Delsarte–Yudin and Cohn–Woo three-point bounds for 9 particles on the sphere S³ with the Gaussian core exp(−2.5r²)

N = 9 classical particles lie on the unit sphere in ℝ⁴, and r is the chord between two. The energy E sums exp(−2.5r²) over all 36 pairs, and E₀ is its minimum.

Bounds are rounded outwards (lower ones down, upper ones up). The percentages that pairs and triples leave or close come from the printed bounds, and shares of the slack are rounded so that they add up.

With t = x·y = 1 − r²/2, a pair has f(t) = exp(5t − 5). The zonal polynomials of S³ are P₁ = t, P₂ = (4t² − 1)/3, P₃ = 2t³ − t, P₄ = (16t⁴ − 12t² + 1)/5, … By the addition theorem, each structure factor S_k = 1 + (2/9) Σ_pairs P_k(t) is a sum of squares. For h = Σ c_k P_k,
E = 40.5 c₀ − 4.5 h(1) + Σ_pairs (f − h) + 4.5 Σ_(k≥1) c_k S_k,
so E₀ ≥ 40.5 c₀ − 4.5 h(1) if h ≤ f and c₁, c₂, … ≥ 0.

Where should h touch f? The uniform moments are ⟨t^j⟩ = 0, 1/4, 0, 1/8, … If S₁ to S_m vanished, a particle's 8 partners would have Σ t^j = 9⟨t^j⟩ − 1 = −1, 5/4, −1, 1/8, … up to j = m. Rule m, the Gauss or Radau quadrature for these sums, puts w partners at each root t of a polynomial. As f's derivatives are nonnegative, its Hermite interpolant there is an h ≤ f. Each has c_k ≥ 0, and proves E₀ ≥ 4.5 Σ w f. The last column is the rule's own 1 + Σ w P_(m+1)(t), which no real configuration can make negative. All entries are calculated from the unrounded t and w.
m | polynomial | t (w) | f(t) | lower bound | S_(m+1)
1 | 8t + 1 | −1/8 (8) | 0.003607 | 0.129 | −1.5
2 | (t + 1)(28t − 1) | −1 (1.24), 1/28 (6.76) | 4.540×10⁻⁵, 0.008055 | 0.2452 | −0.48
3 | 16t² + 12t − 1 | −0.826 (1.78), 0.076 (6.22) | 0.0001085, 0.009838 | 0.2761 | 2.3
At m = 4, the rule has a root outside (−1, 1). Rule 3 has S₅ = 1.7, S₆ = −0.16, S₇ = 0.95, S₈ = 1.3, S₉ = 1.5. Imposing S_k ≥ 0 up to k = 16 gives 0.2768.

For an explicit h of degree 3, round the nodes to −0.8, −0.8, 0.1, 0.1 (doubled where h is tangent). Calculated unrounded and shown to 5 decimals, f's divided differences are
order 0: 0.00012, 0.00012, 0.01111, 0.01111
order 1: 0.00062, 0.01221, 0.05554
order 2: 0.01288, 0.04815
order 3: 0.0392
h = 0.00012 + 0.00062(t + 0.8) + 0.01288(t + 0.8)² + 0.0392(t + 0.8)²(t − 0.1)
= 0.00635 + 0.04003t + 0.07167t² + 0.0392t³
= 0.02427 + 0.05963 P₁ + 0.05375 P₂ + 0.0196 P₃.
Here f − h = (t + 0.8)²(t − 0.1)² f⁽⁴⁾(ξ)/24 ≥ 0, h(1) = 0.15725 and E₀ ≥ 0.275.

Could real particles follow rule 3? Call its shells A, B. The polynomials ℓ_a = Σ ℓ_ak P_k that are 1 on shell a and 0 on the others are 0.084 − 1.1094 P₁, 0.916 + 1.1094 P₁. Sums of their products would be uniform averages, so a pair in shell c, at t, would carry 9 Σ ℓ_ak ℓ_bk P_k(t)/n_k − ℓ_a(1)δ_bc − ℓ_b(1)δ_ac triangles with the other sides a and b, where n_k = 1, 4 counts harmonics. The table uses the unrounded t and ℓ.
ab on c | Gram determinant | count
AA on A | −2.171 | −0.172
AB on A | −0.266 | 0.953
BB on A | 0.297 | 5.265
AA on B | −0.266 | 0.273
AB on B | 0.297 | 1.508
BB on B | 0.984 | 3.711
The count is negative for AA on A. The count is positive, although a negative determinant forbids the triangle, for AB on A and AA on B. About one particle, each of its B partners would see others at azimuthal cosines −0.836 (×1.508), 0.07 (×3.711), so (from the unrounded values) their structure factors on S² would start 0, 0, 0.3, 2.16, 1.97, −0.66, first negative at k = 6.

For three distinct particles x, y, z let u = x·y, v = x·z, p = y·z − uv and q = (1 − u²)(1 − v²). The zonal polynomials of the azimuths about x become Q₀ = 1, Q₁ = p, Q₂ = (3p² − q)/2, Q₃ = (5p³ − 3pq)/2, Q₄ = (35p⁴ − 30p²q + 3q²)/8, Q₅ = (63p⁵ − 70p³q + 15pq²)/8, … Averaged over triples, M_k[i, j] = 7⟨u^i v^j Q_k⟩ + ⟨u^(i+j) (1 − u²)^k⟩ is positive semidefinite, by the same addition theorem, and the Gram determinant requires q ≥ p². A semidefinite program adds this up to total degree D, and interval arithmetic verifies its bound.
D | moments | nearest shells t (w) with w > 0.06, uncertified | lower bound | seconds
6 | 22 | −1 (0.5), −0.7 (1.3), 0.03 (4.5), 0.2 (1.7) | 0.2937 | 0.1
8 | 40 | −1 (0.3), −0.83 (1.2), −0.24 (1.5), 0.09 (3.9), 0.23 (1.1) | 0.3071 | 0.2
10 | 66 | −1 (0.5), −0.79 (0.9), −0.47 (0.7), −0.002 (3.6), 0.2 (2.4) | 0.31085 | 1.4
12 | 101 | …, −0.91 (0.5), −0.71 (0.6), −0.39 (0.8), 0.01 (3.4), 0.2 (2.4) | 0.31311 | 1.3
14 | 146 | …, −0.74 (0.5), −0.43 (0.8), −0.09 (1.2), 0.07 (3.2), 0.23 (1.5) | 0.31341 | 3.1
16 | 203 | …, −0.87 (0.5), −0.62 (0.6), −0.33 (0.8), 0.03 (3.4), 0.2 (2.2) | 0.31364 | 12
At D = 14 and 16 the partners aren't all resolved into sharp shells. Each t is a group's mean, and the rms spread about the means is 0.03 and 0.05.

The best of 1000 numerical descents has, numerically, 4 kinds of site (4 + 2 + 2 + 1). Its pairs lie at t = −0.998 (×2), −0.848 (×1), −0.805 (×2), −0.733 (×2), −0.164 (×4), −0.067 (×4), −0.025 (×2), 0.027 (×2), 0.028 (×4), 0.083 (×4), 0.119 (×4), 0.276 (×2), 0.288 (×2), 0.297 (×1), where f = 4.575×10⁻⁵, 9.713×10⁻⁵, 0.0001201, 0.0001729, 0.002974, 0.004811, 0.005945, 0.007696, 0.007746, 0.01019, 0.01220, 0.02675, 0.02849, 0.02978 (at the unrounded t). Its verified energy gives 0.31364 ≤ E₀ ≤ 0.32000. Pairs alone leave 14% of the upper bound. Triples close 39.1% of that at D = 6, 70.1% at D = 8, 78.8% at D = 10, 84.1% at D = 12, 84.7% at D = 14 and 85.3% at D = 16, leaving 2.0%.

At D = 8 the gain over pairs (uncertified) falls to 89% without M₀, 43% without M₁, 76% without M₂ and 93% without M₃. It stays above 95% without any one of q ≥ p² and M₄. At D = 16, S₁ to S₇ are 0.0010, 0.0086, 0.14, 2.2, 1.0, 0.87, 0.38 in the relaxed optimum and 0.00030, 0.024, 0.078, 2.4, 0.96, 0.67, 0.61 in the trial. On the trial, the certificate's slack comes from M₂ (41%), penalized triangles (33%), M₃ (17%), M₀ (7%) and smaller terms (2%).